Barta and Temple with polynomials for a Coulomb-plus-quadratic potential in a ball

(a) A particle in the unit ball, with ψ = 0 on the boundary, has H = −∇² + V with V = 4r² − 3/r (ħ²/2m = 1). E₀ is its lowest energy with angular momentum ℓ = 1. Enclose E₀.
(b) As in (a), with V = 4r² − 6/r.

Bounds are rounded outwards (lower ones down, upper ones up), the second level without V is rounded down, and energy variances are rounded up. Gaps and percentages come from the rounded numbers as printed.

(a) Writing ψ = rYf(r), with Y a spherical harmonic, makes f a radial function in 5 dimensions, with ∇²f = f″ + 4f′/r and weight r⁴.

If f > 0 inside, Barta's inequality gives E₀ ≥ inf U, where U = Hf/f.

For f = (1 − r)(1 − 2r/3) = 1 − 5r/3 + 2r²/3, Hf = 11/(3r) − 5/3 − 2r + 4r² − 20r³/3 + 8r⁴/3, and
  r(3 − 2r)(U − 119/8) = 11 − 309r/8 + 119r²/4 + 12r³ − 8r⁴ = (r − 1/2)²[(1 − r)(4 + 8r) + 55/32] + (961/32)(r − 35/62)² ≥ 0
so E₀ ≥ 119/8 = 14.875.

Without V the second level of this sector is j² > 59, with j the second zero of the Bessel function of order 3/2. As for hydrogen, −(1/8)∇² − 3/r ≥ −(3/4)²/(1/8) = −9/2, which leaves 7/8 of the kinetic energy. As
  V + 3/r = 4r² ≥ 0
H's second level is E₁ ≥ 413/8 − 9/2 > 47 = ρ. If E₁ ≥ ρ, then (H − E₀)(H − ρ) ≥ 0, so a state of mean energy η < ρ and variance σ² gives Temple's bounds η − σ²/(ρ − η) ≤ E₀ ≤ η.

For f = 1 − 5r/3 + 2r²/3, (H − 16)f = 11/(3r) − 53/3 + 74r/3 − 20r²/3 − 20r³/3 + 8r⁴/3. Averaging over the normalized measure, ⟨rⁿ⟩ = 5/(n + 5). Then
  ‖f‖² = ⟨1 − 10r/3 + 37r²/9 − 20r³/9 + 4r⁴/9⟩ = 1 − 25/9 + 185/63 − 25/18 + 20/81 = 19/1134
  (f, (H − 16)f) = ⟨11/(3r) − 214/9 + 509r/9 − 536r²/9 + 188r³/9 + 28r⁴/3 − 80r⁵/9 + 16r⁶/9⟩ = 55/12 − 214/9 + 2545/54 − 2680/63 + 235/18 + 140/27 − 40/9 + 80/99 = −1/8316
  ‖(H − 16)f‖² = ⟨121/(9r²) − 1166/(9r) + 493 − 8284r/9 + 7156r²/9 − 664r³/9 − 1136r⁴/3 + 1984r⁵/9 + 80r⁶/9 − 320r⁷/9 + 64r⁸/9⟩ = 605/27 − 2915/18 + 493 − 20710/27 + 35780/63 − 415/9 − 5680/27 + 992/9 + 400/99 − 400/27 + 320/117 = 3449/54054
so η = 16 + (−1/8316)/(19/1134) = 6685/418 and σ² = (3449/54054)/(19/1134) − (3/418)² < 3.81. Thus E₀ ≥ 6685/418 − 3.81/(47 − 6685/418) > 15.869.

So 15.869 ≤ E₀ ≤ 15.993, a gap of 0.61% of the kinetic energy (20.4). Numerically (uncertified) E₀ ≈ 15.9563. On the same scale the lower bounds 14.875 and 15.869 miss it by 5.3% and 0.43%, and the upper by 0.18%.

(b) For f = (1 − r)(1 − 2r/3) = 1 − 5r/3 + 2r²/3, Hf = 2/(3r) + 10/3 − 4r + 4r² − 20r³/3 + 8r⁴/3, and
  r(3 − 2r)(U − 65/8) = 2 − 99r/8 + 65r²/4 + 12r³ − 8r⁴ = (r − 1/4)²[8r(1 − r) + 3/4] + 20(r − 5/16)² ≥ 0
so E₀ ≥ 65/8 = 8.125.

For f = (1 − r)(1 − r + r²/4) = 1 − 2r + 5r²/4 − r³/4, Hf = 2/r − 1/2 − 3r + 11r²/2 − 8r³ + 5r⁴ − r⁵, and
  r(2 − r)²(U − 28/3) = 8 − 94r/3 + 94r²/3 + 20r³/3 − 16r⁴ + 4r⁵ = (r − 1/2)²[4r(r − 3/2)² + (175/8 − 46r/3)] + (49/8)(r − 9/14)² ≥ 0
so E₀ ≥ 28/3 > 9.333.

As for hydrogen, −(1/4)∇² − 6/r ≥ −(3/2)²/(1/4) = −9, which leaves 3/4 of the kinetic energy. As
  V + 6/r = 4r² ≥ 0
H's second level is E₁ ≥ 177/4 − 9 > 35 = ρ.

For f = 1 − 2r + 5r²/4 − r³/4, (H − 10)f = 2/r − 21/2 + 17r − 7r² − 11r³/2 + 5r⁴ − r⁵. Averaging over the normalized measure, ⟨rⁿ⟩ = 5/(n + 5). Then
  ‖f‖² = ⟨1 − 4r + 13r²/2 − 11r³/2 + 41r⁴/16 − 5r⁵/8 + r⁶/16⟩ = 1 − 10/3 + 65/14 − 55/16 + 205/144 − 5/16 + 5/176 = 8/693
  (f, (H − 10)f) = ⟨2/r − 29/2 + 81r/2 − 437r²/8 + 259r³/8 + 3r⁴ − 129r⁵/8 + 77r⁶/8 − 5r⁷/2 + r⁸/4⟩ = 5/2 − 29/2 + 135/4 − 2185/56 + 1295/64 + 5/3 − 129/16 + 35/8 − 25/24 + 5/52 = 1/5824
  ‖(H − 10)f‖² = ⟨4/r² − 42/r + 713/4 − 385r + 414r² − 205r³/2 − 247r⁴ + 268r⁵ − 295r⁶/4 − 41r⁷ + 36r⁸ − 10r⁹ + r¹⁰⟩ = 20/3 − 105/2 + 713/4 − 1925/6 + 2070/7 − 1025/16 − 1235/9 + 134 − 1475/44 − 205/12 + 180/13 − 25/7 + 1/3 = 2147/144144
so η = 10 + (1/5824)/(8/693) = 66659/6656 and σ² = (2147/144144)/(8/693) − (99/6656)² < 1.3. Thus E₀ ≥ 66659/6656 − 1.3/(35 − 66659/6656) > 9.962.

So 9.962 ≤ E₀ ≤ 10.015, a gap of 0.25% of the kinetic energy (20.9). Numerically (uncertified) E₀ ≈ 10.0019. On the same scale the lower bounds 8.125, 9.333 and 9.962 miss it by 9.0%, 3.2% and 0.19%, and the upper by 0.063%.